A one-dimensional cluster A₂BC with contact forces

The real line holds two bosons A of mass 4, one particle B of mass 2 and one particle C of mass 1. H = Σpᵢ²/2mᵢ + Σgᵢⱼδ(xᵢ − xⱼ) over six pairs (ħ = 1), where g(AA) = −1, g(AB) = −3, g(AC) = −2 and g(BC) = −3. Is A₂BC stable, and where is the bottom E of its spectrum?

Decimal bounds, including those on the margin of stability, are rounded outwards (lower ones down, upper ones up). Percentages come from the printed bounds.

A pair of reduced mass μ has the cusp exp(−κ|x|), with κ = −μg: κ(AA) = 1 × 2 = 2, κ(AB) = 3 × 4/3 = 4, κ(AC) = 2 × 4/5 = 8/5 and κ(BC) = 3 × 2/3 = 2. So A₂ is bound at −½ × 2 × 1 = −1, AB is bound at −½ × 4 × 3 = −6, AC is bound at −½ × 8/5 × 2 = −8/5 and BC is bound at −½ × 2 × 3 = −3.

Hall–Post: the internal kinetic energy is the sum of the pairs' relative ones with weights (mᵢ + mⱼ)/11, and each weight divides that pair's energy. That gives E ≥ −1/(8/11) − 2 × 6/(6/11) − 2 × (8/5)/(5/11) − 3/(3/11) = −8283/200 = −41.4150.

Barta: E is at least the least Hψ/ψ of any positive ψ. The product ψ of the six cusps cancels every δ, and decays in each gap at the rate a = Σκ of the pairs spanning it. With vᵢ = −∂ᵢ ln ψ/mᵢ, the six orderings up to reflection have
ordering | a | v | Hψ/ψ = −Σ½mv² | probability, rounded to sum to 1
AABC | 38/5, 56/5, 26/5 | −19/10, −9/10, 3, 26/5 | −361/50 − 81/50 − 9 − 338/25 = −784/25 | 0.2009
AACB | 38/5, 56/5, 10 | −19/10, −9/10, 6/5, 5 | −361/50 − 81/50 − 18/25 − 25 = −864/25 | 0.1045
ABAC | 38/5, 48/5, 26/5 | −19/10, −1, 11/10, 26/5 | −361/50 − 1 − 121/50 − 338/25 = −604/25 | 0.2343
ABCA | 38/5, 48/5, 38/5 | −19/10, −1, 2, 19/10 | −361/50 − 1 − 2 − 361/50 = −436/25 | 0.1603
ACAB | 38/5, 48/5, 10 | −19/10, −2, −1/10, 5 | −361/50 − 2 − 1/50 − 25 = −856/25 | 0.1219
BAAC | 10, 48/5, 26/5 | −5, 1/10, 11/10, 26/5 | −25 − 1/50 − 121/50 − 338/25 = −1024/25 | 0.1781
The least value, in BAAC, proves E ≥ −1024/25 = −40.9600. The probabilities go as 1/Πa, and averaging with their unrounded values gives E ≤ −529136/17735 ≤ −29.8356.

The v need not be a gradient. Squaring ∂ᵢ + mᵢvᵢ proves E ≥ −max Σ½mv² whenever the separation speeds of two neighbours, before and after their exchange, add up to at least −2g: 2 for AA, 6 for AB, 4 for AC and 6 for BC. The optimum rounds to this, with v reversed and negated in mirror images.
ordering | v | Σ½mv²
AABC | −1.87, −0.87, 2.83, 5.33 | 30.72095
AACB | −1.82, −0.82, 1.19, 4.69 | 30.67375
ABAC | −2.45, −0.75, 1.55, 5.15 | 30.63375
ABCA | −2.69, −0.83, 2.17, 2.57 | 30.72535
ACAB | −2.14, −1.66, 0.33, 4.47 | 30.7357
BAAC | −4.29, 0.01, 1.01, 4.53 | 30.70495
In BAAC, for instance, BA has 4.3 + 1.7 = 6 with ABAC, AA has 2 × 1 = 2 and AC has 3.52 + 0.48 = 4 with BACA. Hence E ≥ −30.7357.

For an upper bound, let the rate in a gap depend freely on the two groups that it separates: a = 8.5 for A–ABC, 9.3 for B–A₂C, 5 for C–A₂B, 10.9 for A₂–BC and 10.2 for AB–AC.
ordering | probability, rounded to sum to 1 | v | Σ½mv² | contacts Σga
AABC | 0.2089 | −2.125, −0.6, 2.95, 5 | 30.95 | −8.5 − 32.7 − 15 = −56.2
AACB | 0.1123 | −2.125, −0.6, 1.6, 4.65 | 32.65 | −8.5 − 21.8 − 27.9 = −58.2
ABAC | 0.2233 | −2.125, −0.85, 1.3, 5 | 25.63 | −25.5 − 30.6 − 10 = −66.1
ABCA | 0.1313 | −2.125, −0.85, 1.7, 2.125 | 20.23 | −25.5 − 30.6 − 17 = −73.1
ACAB | 0.1201 | −2.125, −1.7, 0.225, 4.65 | 32.20 | −17 − 20.4 − 27.9 = −65.3
BAAC | 0.2041 | −4.65, −0.225, 1.3, 5 | 37.60 | −27.9 − 10.2 − 10 = −48.1
The unrounded entries give E ≤ −30.2390, and sums of 3, 8 and 24 such functions, with identical particles told apart and then symmetrized, give −30.2856, −30.3803 and −30.4016 (0.95 s).

Against E ≤ −30.4016, relative gaps are 36% for Hall–Post, 35% for Barta and 0.97% for the unrounded v, whose bound is −30.6959 (9 ms). Uncertified, the optimum's multipliers (and the trial state) give probability 0.205 (0.218) to ABAC, 0.235 (0.215) to BAAC and 0.212 (0.208) to AABC, the trial state's three likeliest orderings, while ⟨δ⟩ is 4.48 (4.71) for AA, 5.45 (5.35) for AB, 3.39 (3.39) for AC and 3.54 (3.49) for BC.

The same bound on the fragments gives thresholds of at least −16.8324 for C + A₂B, at least −13.6360 for A + ABC, −38/5 for AB + AC, at least −5.8214 for B + A₂C and −4 for A₂ + BC. So A₂BC is stable, by at least 13.5692, or about 45% of |E|.